Handy–Bessis bounds for a superconducting island with Josephson energy 8 cos φ − 4 cos 3φ + 10 cos 4φ

A superconducting island has H = 4n² + V in units of its charging energy e²/2C, with V = 8 cos φ − 4 cos 3φ + 10 cos 4φ. The phase φ has period 2π, and n = −i d/dφ counts Cooper pairs, with no cut-off. Bound the lowest level, E₀.

Bounds, including derived ones, are rounded outwards (lower ones down, upper ones up). Widths come from the printed numbers.

The lowest state has no node, so cₜ = ∫ψ cos tφ dφ are the moments of a positive measure. For a test function h, (H − E)h = R with
  R = −4h″ + (8 cos φ − 4 cos 3φ + 10 cos 4φ − E)h.
At E = E₀, ∫Rψ dφ = 0. Taking h = cos tφ gives
  5cₜ₊₄ − 2cₜ₊₃ + 4cₜ₊₁ + [4t² − E]cₜ + 4cₜ₋₁ − 2cₜ₋₃ + 5cₜ₋₄ = 0
With c₀ = 1, in terms of E, c₁, c₂ and c₃,
  c₄ = 0.1E − 0.8c₁ + 0.4c₃
  c₅ = −0.8 + 0.04E − 1.12c₁ + 0.2Ec₁ − 0.4c₂ − 0.84c₃
  c₆ = −0.32 + 0.016E − 0.848c₁ + 0.08Ec₁ − 4.36c₂ + 0.2Ec₂ − 1.136c₃
  c₇ = (170 − 46E − 437c₁ + 20Ec₁ − 1590c₂ + 50Ec₂ − 4984c₃ + 125Ec₃)/625
  c₈ = (−1570 − 8384E + 125E² + 70352c₁ − 1920Ec₁ − 4360c₂ + 200Ec₂ − 52736c₃ + 1000Ec₃)/6250

Their Toeplitz matrix must be positive. Where that fails, some h has R > 0, which the integral above forbids at E₀. At E = −9,
  h = 9.6 + cos φ + 2 cos 2φ + 2 cos 3φ − cos 4φ
  h″ = −cos φ − 8 cos 2φ − 18 cos 3φ + 16 cos 4φ
  R = 81.4 + 105.8 cos φ + 70 cos 2φ + 60.6 cos 3φ + 29 cos 4φ − 3 cos 5φ + 6 cos 6φ + 12 cos 7φ − 5 cos 8φ
R is positive, with minimum 3.4 at φ ≈ ±2.41. As h > 0 too, the local energy E + R/h exceeds E, and E₀ > −9 (Barta).
At E = −5.7,
  h = 173.6 − 164.3 cos φ + 9 cos 2φ + 39.6 cos 3φ − 32 cos 4φ + 9.5 cos 5φ + 0.3 cos 6φ − cos 7φ + cos 8φ
  h″ = 164.3 cos φ − 36 cos 2φ − 356.4 cos 3φ + 512 cos 4φ − 237.5 cos 5φ − 10.8 cos 6φ + 49 cos 7φ − 64 cos 8φ
  R = 93.12 + 122.59 cos φ + 52.6 cos 2φ + 37.82 cos 3φ + 37.6 cos 4φ + 35.85 cos 5φ + 44.71 cos 6φ + 65.5 cos 7φ + 78.7 cos 8φ + 50.9 cos 9φ + 3.5 cos 10φ − 7 cos 11φ + 5 cos 12φ
R is positive, with minimum 1.6 at φ ≈ ±2.90. Also h > 0, so E₀ > −5.7.
At E = −3.5,
  h = −5000 + 6000 cos φ − 400 cos 2φ − 1300 cos 3φ + 1000 cos 4φ − 300 cos 5φ − cos 6φ
  h″ = −6000 cos φ + 1600 cos 2φ + 11700 cos 3φ − 16000 cos 4φ + 7500 cos 5φ + 36 cos 6φ
  R = 14100 − 5800 cos φ − 2405 cos 2φ + 1052 cos 3φ − 900 cos 4φ + 3746 cos 5φ − 747.5 cos 6φ − 8504 cos 7φ + 5600 cos 8φ − 1498 cos 9φ − 5 cos 10φ
R is positive, with minimum 3500 at φ ≈ ±1.89. Here h < 0, so the local energy E + R/h is below E, and E₀ < −3.5.
At E = −5.4,
  h = −152 + 176 cos φ − 8 cos 2φ − 39 cos 3φ + 30 cos 4φ − 9.4 cos 5φ + cos 7φ − cos 8φ
  h″ = −176 cos φ + 32 cos 2φ + 351 cos 3φ − 480 cos 4φ + 235 cos 5φ − 49 cos 7φ + 64 cos 8φ
  R = 111.2 + 120.4 cos φ + 3.6 cos 2φ − 33.6 cos 3φ + 9.4 cos 4φ + 27.24 cos 5φ + 4.4 cos 6φ − 57.6 cos 7φ − 88.6 cos 8φ − 51 cos 9φ − 2 cos 10φ + 7 cos 11φ − 5 cos 12φ
R is positive, with minimum 5.2 at φ ≈ ±2.21. Here h < 0, so the local energy E + R/h is below E, and E₀ < −5.4.
The table has the best bounds found as more moments are used, each with an exactly checked h. Diagonalization guides the search for E. The interval's width is relative to the first excitation energy, E₁ − E₀ ≈ 4.67.

moments up to | largest parity block | E₀ | width | seconds
harmonic 4 | 3 | [−18.6, 14.1] | 7.0 | 0.04
harmonic 6 | 4 | [−16.9, 8.7] | 5.5 | 0.04
harmonic 8 | 5 | [−7.7, 2.2] | 2.1 | 0.05
harmonic 10 | 6 | [−6.9, −4.1] | 0.60 | 0.06
harmonic 12 | 7 | [−5.69, −5.46] | 0.049 | 0.08
harmonic 14 | 8 | [−5.613, −5.543] | 0.015 | 0.08
harmonic 16 | 9 | [−5.5799, −5.5766] | 7.1×10⁻⁴ | 0.1
harmonic 20 | 11 | [−5.578247, −5.578223] | 5.1×10⁻⁶ | 0.2
harmonic 24 | 13 | [−5.57823501, −5.57823491] | 2.1×10⁻⁸ | 0.2

E₀ is concave in the coefficient of cos φ in V, with slope ⟨cos φ⟩. The same method gives E₀ ≥ −5.1704219 at 7.4 and E₀ ≥ −5.9902577 at 8.6. The chords to E₀ ≤ −5.57823491 at 8 put ⟨cos φ⟩ in [−0.6868, −0.6796], and diagonalization gives −0.6833.

Perturbation theory about the free island multiplies its lowest state by 1 + h₁ + h₂ + …, with
  h₁ = (−576 cos φ + 32 cos 3φ − 45 cos 4φ)/288
Its partial sums, of the terms as rounded, compare with the best bounds on E₀ as follows.

order | energy term | sum | (sum − nearer bound)/(E₁ − E₀)
0 and 1 | 0 | 0 | 1.2
2 | −2593/288 ≈ −9.00 | −9.00 | −0.73
3 | −65/36 ≈ −1.81 | −10.81 | −1.1
4 | ≈ 15.39 | 4.58 | 2.2
5 | ≈ 7.60 | 12.18 | 3.8
6 | ≈ −59.14 | −46.96 | −8.9

Let E* be the lowest level for V = 4 cos φ − 4 cos 3φ + 10 cos 4φ. With test functions h,
  R = −4h″ + (4 cos φ − 4 cos 3φ + 10 cos 4φ − E)h
  5cₜ₊₄ − 2cₜ₊₃ + 2cₜ₊₁ + [4t² − E]cₜ + 2cₜ₋₁ − 2cₜ₋₃ + 5cₜ₋₄ = 0
  c₄ = 0.1E − 0.4c₁ + 0.4c₃
  c₅ = −0.4 + 0.04E − 0.96c₁ + 0.2Ec₁ − 0.84c₃
  c₆ = −0.16 + 0.016E − 0.384c₁ + 0.08Ec₁ − 4.2c₂ + 0.2Ec₂ − 0.736c₃
At E = −5,
  h = 3500 − 2000 cos φ + 600 cos 3φ − 600 cos 4φ + 100 cos 5φ + cos 6φ
  h″ = 2000 cos φ − 5400 cos 3φ + 9600 cos 4φ − 2500 cos 5φ − 36 cos 6φ
  R = 9300 + 700 cos φ + 1005 cos 2φ − 602 cos 3φ − 1000 cos 4φ − 698 cos 5φ − 851 cos 6φ + 4202 cos 7φ − 3200 cos 8φ + 498 cos 9φ + 5 cos 10φ
R is positive, with minimum 1200 at φ = π. Also h > 0, so E* > −5.
At E = −1,
  h = −2200 + 2000 cos φ − 500 cos 3φ + 400 cos 4φ − 100 cos 5φ − cos 6φ
  h″ = −2000 cos φ + 4500 cos 3φ − 6400 cos 4φ + 2500 cos 5φ + 36 cos 6φ
  R = 4800 − 2600 cos φ − 805 cos 2φ + 1102 cos 3φ − 1200 cos 4φ + 698 cos 5φ + 655 cos 6φ − 3302 cos 7φ + 2200 cos 8φ − 498 cos 9φ − 5 cos 10φ
R is positive, with minimum 310 at φ ≈ ±2.75. Here h < 0, so the local energy E + R/h is below E, and E* < −1.
Moments up to harmonic 24 put E* in [−2.97192556, −2.97192547], and E* − E₀ in [2.60630935, 2.60630954].